Temple's bound for H₇⁶⁺ as a piece of the diamond lattice

Nuclei 1–7, each of charge 1, are fixed at (0,0,0), (0,2,2), (1,1,1), (2,0,2), (2,2,0), (3,3,1) and (4,4,0), in units of 1/√3. An electron in ℝ³, at distances r₁, …, r₇ from them, has H = −½Δ − 1/r₁ − … − 1/r₇ in atomic units. We enclose its ground energy E from a trial function's mean ⟨H⟩ and variance σ².

Bounds are rounded outwards (lower ones down, upper ones up), and gaps come from the printed numbers. Each basis's ⟨H⟩ and Eckart's numerator are rounded up, and ρ and Eckart's denominator down.

The point group Cs makes the sites within {2,4} equivalent. The distances, which the sums use unrounded, are
site | to 1 | to 2 | to 3 | to 4 | to 5 | to 6 | to 7 | others' charge/distance, summed | ⟨H⟩ in its 1s orbital
1 | 0 | 1.63 | 1 | 1.63 | 1.63 | 2.52 | 3.27 | 3.54 | −3.57
2 | 1.63 | 0 | 1 | 1.63 | 1.63 | 1.91 | 2.83 | 3.71 | −3.72
3 | 1 | 1 | 0 | 1 | 1 | 1.63 | 2.52 | 5.01 | −4.36
5 | 1.63 | 1.63 | 1 | 1.63 | 0 | 1 | 1.63 | 4.45 | −4.16
6 | 2.52 | 1.91 | 1.63 | 1.91 | 1 | 0 | 1 | 4.05 | −3.88
7 | 3.27 | 2.83 | 2.52 | 2.83 | 1.63 | 1 | 0 | 3.02 | −3.17

The ground state has no node, so the group leaves it unchanged, and all trial functions below are invariant too. If ρ is at most the next level of that symmetry, then ⟨(H−E)(H−ρ)⟩ ≥ 0, so E ≥ ⟨H⟩ − σ²/(ρ − ⟨H⟩) once ⟨H⟩ < ρ. Birman–Schwinger with N Sturmian shells on each of the 7 sites and a bounded tail certifies these floors under the first three such levels:
N | lowest | second | third | time
2 | −5.78 | −5.19 | −4.60 | 70 ms
4 | −5.20 | −4.16 | −3.50 | 80 ms
6 | −5.16 | −4.08 | −3.43 | 0.2 s
8 | −5.15 | −4.07 | −3.41 | 1.1 s
10 | −5.143 | −4.058 | −3.407 | 4.4 s
So take ρ = −4.06.

As a first trial function u, add up
−2e^(−0.3r₁²) + 2e^(−2.5r₁²);
−2e^(−0.3rᵢ²) + 3e^(−2.5rᵢ²) for i = 2,4;
10e^(−0.3r₃²) + 10e^(−2.5r₃²);
−2e^(−0.3r₅²) + 6e^(−2.5r₅²);
3e^(−2.5r₆²);
e^(−2.5r₇²).
With T = −½Δ and V = T − H, normalized u has ⟨T⟩ = 1.282, ⟨V⟩ = 6.312, ‖Tu‖² = 4.38, 2⟨Tu,Vu⟩ = 20.96 and ⟨V²⟩ = 43.48. So ⟨H⟩ is in [−5.030, −5.029] and σ² = ‖Hu‖² − ⟨H⟩² ≈ 4.38 − 20.96 + 43.48 − 25.30, from unrounded integrals, is at most 1.61, which gives E ≥ −5.030 − 1.61/0.969 ≥ −6.70.

Now give each site Gaussians with exponents 0.06×2.5ʲ, j = 0–31 for s, 1–10 for p, 1–6 for d and 2–4 for f, and keep their combinations of that symmetry; the interval integrals take 59 s. Temple uses the Ritz vector, and Lehmann's bound is Temple's maximized over the basis, which grows in j or in angular momentum, whichever gives the smaller σ². The split is the percentage of σ² within 0.08 of a site, from 0.08 to 0.8, and beyond 0.8 (uncertified).
basis | size | ⟨H⟩ | σ² ≤ | split | Temple | Lehmann | its gap/(−E)
s, j≤3 | 24 | −5.057 | 1.46 | 40/52/8 | −6.53 | −6.44 | 27%
s, j≤6 | 42 | −5.124 | 0.655 | 78/19/3 | −5.74 | −5.70 | 11%
s, j≤10 | 66 | −5.125 | 0.189 | 56/35/9 | −5.31 | −5.29 | 3.2%
s, j≤15 | 96 | −5.1256 | 0.0955 | 14/68/18 | −5.216 | −5.191 | 1.3%
sp, j≤15 | 226 | −5.1395 | 0.0143 | 77/18/5 | −5.153 | −5.153 | 0.26%
sp, j≤20 | 256 | −5.13953 | 0.00450 | 27/58/15 | −5.1437 | −5.1433 | 0.073%
spd, j≤20 | 376 | −5.13972 | 0.00136 | 82/13/5 | −5.1410 | −5.1410 | 0.025%
spd, j≤25 | 406 | −5.139727 | 0.000370 | 34/48/18 | −5.14007 | −5.14004 | 0.0061%
spdf, j≤25 | 487 | −5.139733 | 0.000238 | 51/43/6 | −5.13996 | −5.13994 | 0.0040%
spdf, j≤31 | 523 | −5.139733 | 0.000136 | 14/76/10 | −5.13986 | −5.13984 | 0.0021%
In the last row Temple's bound is 0.000136/1.08 ≈ 0.00013 under ⟨H⟩, and beats the Sturmian floor −5.143.

Raising the top exponent from 5.5×10⁶ to 5.3×10⁸ divides σ² by 3.7 and lifts Temple's bound by 0.00093, while the unrounded ⟨H⟩ moves by less than 10⁻⁹. A missing cusp costs variance in proportion to (charge × ψ)² at the site. The best ψ has |ψ| = 0.28 at {1}, |ψ| = 0.34 at {2,4}, |ψ| = 0.82 at {3}, |ψ| = 0.58 at {5}, |ψ| = 0.32 at {6} and |ψ| = 0.083 at {7}, which, counting every site, predicts shares of 5%, 16%, 47%, 24%, 7% and <1%; within 0.08 of the sites, the row spd, j≤20 has 6%, 16%, 47%, 23%, 7% and <1%.

Leaving out some of the 523 functions moves the two unrounded bounds as follows:
left out | ⟨H⟩ rises by | Lehmann falls by
j>10 | 6.9×10⁻⁶ | 0.094
exponents up to 0.15 | 1.3×10⁻⁷ | 9.0×10⁻⁷
p | 0.00027 | 0.0081
d | 4.6×10⁻⁵ | 0.00090
f | 6.2×10⁻⁶ | 0.00010
those on {1} | 0.0014 | 0.0042
those on {2,4} | 0.0044 | 0.014
those on {3} | 0.013 | 0.033
those on {5} | 0.0060 | 0.016
those on {6} | 0.0023 | 0.0019
those on {7} | 0.00016 | 0.00034

The second level's floor from N = 2, −5.19, is under E itself and can't serve as ρ. With ρ = −4.16 from N = 4, Temple's last gap would be 0.00014 in place of 0.00013. Lehmann's method with two levels under ρ = −3.41 gives E ≥ −5.13980. Its floor for the second level of this symmetry, with the second Ritz value, puts that level in [−4.05317, −4.05303], which is [1.08656, 1.08677] above E. By Eckart's inequality, at most (⟨H⟩ − E)/(ρ − E) ≤ 6.7×10⁻⁵/1.07 ≤ 6.3×10⁻⁵ of the last Ritz vector's squared norm lies outside the true state. Altogether −5.1398 ≤ E ≤ −5.139733.